A one-dimensional mixture of two Bose gases and two Fermi gases with contact repulsion

Spinless particles fill an infinite line, with ħ = 1, total density 1 and pair potentials λc δ(x − x′). We bound the ground-state energy per particle, E, at λ = 0.02, 0.1, 0.5 and 5.

Species | Density | Mass | c with A | c with B | c with C | c with D
A (boson) | 0.1 | 1 | 5 | 1 | 4 | 1
B (boson) | 0.2 | 1 | 1 | 2 | 2 | 1
C (fermion) | 0.2 | 1 | 4 | 2 | – | 2
D (fermion) | 0.5 | 2 | 1 | 1 | 2 | –

Bounds on E and e(γ) are rounded outwards (lower ones down, upper ones up). Gaps come from the printed numbers.

A Lieb–Liniger gas of density n, inverse mass μ and coupling g has the energy density μn³e(γ)/2, with γ = g/(μn). Here e rises from γ at weak coupling to π²/3, and is enclosed from its integral equation, at the unrounded γ. The lowest state of any symmetry is bosonic, so this is a lower bound for any set of species that share μ and g. Split H into such pieces, where the μ's of those that hold a species add to at most its 1/mass, and the g's of those that hold a pair to at most its λc. The pieces' energies add to a lower bound. Like fermions never meet, so their coupling counts as ∞.

λ | Piece | n | μ | g | γ | e(γ) ≥ | Energy
0.02 | ABC | 0.5 | 0.03 | 0.02 | 1.33 | 0.7923 | 0.00149
0.02 | ACD | 0.8 | 0.0054 | 0.02 | 4.63 | 1.705 | 0.00236
0.02 | BCD | 0.9 | 0.0068 | 0.02 | 3.27 | 1.420 | 0.00352
0.02 | AC | 0.3 | 0.025 | 0.04 | 5.33 | 1.822 | 0.00061
0.02 | A | 0.1 | 0.9396 | 0.02 | 0.213 | 0.1741 | 0.00008
0.02 | C | 0.2 | 0.9328 | ∞ | ∞ | 3.289 | 0.01227
0.02 | D | 0.5 | 0.4878 | ∞ | ∞ | 3.289 | 0.10027
So E ≥ 0.1206.
0.1 | ABC | 0.5 | 0.15 | 0.1 | 1.33 | 0.7923 | 0.00743
0.1 | ACD | 0.8 | 0.027 | 0.1 | 4.63 | 1.705 | 0.01178
0.1 | BCD | 0.9 | 0.034 | 0.1 | 3.27 | 1.420 | 0.01760
0.1 | AC | 0.3 | 0.13 | 0.2 | 5.13 | 1.789 | 0.00314
0.1 | A | 0.1 | 0.693 | 0.1 | 1.44 | 0.8388 | 0.00029
0.1 | C | 0.2 | 0.659 | ∞ | ∞ | 3.289 | 0.00867
0.1 | D | 0.5 | 0.439 | ∞ | ∞ | 3.289 | 0.09024
So E ≥ 0.1391.
0.5 | ABCD | 1 | 0.0019 | 0.0046 | 2.42 | 1.187 | 0.0011
0.5 | ABC | 0.5 | 0.45 | 0.4954 | 2.20 | 1.118 | 0.0314
0.5 | ACD | 0.8 | 0.13 | 0.4954 | 4.76 | 1.728 | 0.0575
0.5 | BCD | 0.9 | 0.17 | 0.4954 | 3.24 | 1.412 | 0.0875
0.5 | AC | 0.3 | 0.242 | 1.0046 | 13.8 | 2.524 | 0.0082
0.5 | CD | 0.7 | 0.00089 | 0.0046 | 7.38 | 2.084 | 0.0003
0.5 | A | 0.1 | 0.1761 | 0.5 | 28.4 | 2.873 | 0.0003
0.5 | B | 0.2 | 0.3781 | 0.0046 | 0.0608 | 0.05470 | 0.0001
0.5 | C | 0.2 | 0.00521 | ∞ | ∞ | 3.289 | 0.0001
0.5 | D | 0.5 | 0.19721 | ∞ | ∞ | 3.289 | 0.0405
So E ≥ 0.227. Unused coupling: BC 0.0046.
5 | ABCD | 1 | 0.5 | 5 | 10.0 | 2.310 | 0.578
5 | BC | 0.4 | 0.5 | 5 | 25.0 | 2.823 | 0.045
5 | A | 0.1 | 0.5 | 20 | 400 | 3.257 | 0.001
So E ≥ 0.62. Unused coupling: AC 15, CD 5.

From above, a group of species shares one Lieb–Liniger wavefunction, with μ averaged over its particles and g over its pairs. Groups that overlap are independent, and add the mean field λc n n′ for each two of their species. Separate domains divide the line; n is then the density inside one, and its energy is weighted by its share.

λ | Group | Domain (share) | n | μ | g | γ | e(γ) ≤ | Energy
0.02 | A | 1 (1) | 0.1 | 1 | 0.1 | 1.00 | 0.6393 | 0.00032
0.02 | B | 1 (1) | 0.2 | 1 | 0.04 | 0.200 | 0.1647 | 0.00066
0.02 | C | 1 (1) | 0.2 | 1 | ∞ | ∞ | 3.290 | 0.01316
0.02 | D | 1 (1) | 0.5 | 0.5 | ∞ | ∞ | 3.290 | 0.10281
Mean field adds 0.01060, so E ≤ 0.1276.
0.1 | A | 1 (1) | 0.1 | 1 | 0.5 | 5.00 | 1.769 | 0.00088
0.1 | B | 1 (1) | 0.2 | 1 | 0.2 | 1.00 | 0.6393 | 0.00256
0.1 | C | 1 (1) | 0.2 | 1 | ∞ | ∞ | 3.290 | 0.01316
0.1 | D | 1 (1) | 0.5 | 0.5 | ∞ | ∞ | 3.290 | 0.10281
Mean field adds 0.05300, so E ≤ 0.1725.
0.5 | AC | 1 (1) | 0.3 | 1 | ∞ | ∞ | 3.290 | 0.0444
0.5 | B | 1 (1) | 0.2 | 1 | 1 | 5.00 | 1.769 | 0.0071
0.5 | D | 1 (1) | 0.5 | 0.5 | ∞ | ∞ | 3.290 | 0.1028
Mean field adds 0.2250, so E ≤ 0.380.
5 | AB | 1 (0.29) | 30/29 | 1 | 85/9 | 9.13 | 2.246 | 0.361
5 | C | 2 (0.24) | 5/6 | 1 | ∞ | ∞ | 3.290 | 0.228
5 | D | 3 (0.47) | 50/47 | 0.5 | ∞ | ∞ | 3.290 | 0.465
So E ≤ 1.06.

Method | λ = 0.02 | λ = 0.1 | λ = 0.5 | λ = 5
E ≥, pieces of one species (0.03 s per λ) | 0.1169 | 0.1194 | 0.124 | 0.12
E ≥, pieces of up to two species (0.1 s) | 0.1190 | 0.1307 | 0.184 | 0.32
E ≥, pieces of up to three species (0.1 s) | 0.1206 | 0.1391 | 0.227 | 0.53
E ≥, pieces of up to four species (0.2 s) | 0.1206 | 0.1391 | 0.227 | 0.62
E ≤, all independent | 0.1276 | 0.1725 | 0.390 | 2.78
E ≤, one group | 1.2338 | 1.2338 | 1.234 | 1.24
E ≤, all apart | 0.4369 | 0.5418 | 0.747 | 1.09
E ≤, best grouping | 0.1276 | 0.1725 | 0.380 | 1.06
best gap/upper bound | 5.5% | 19% | 40% | 42%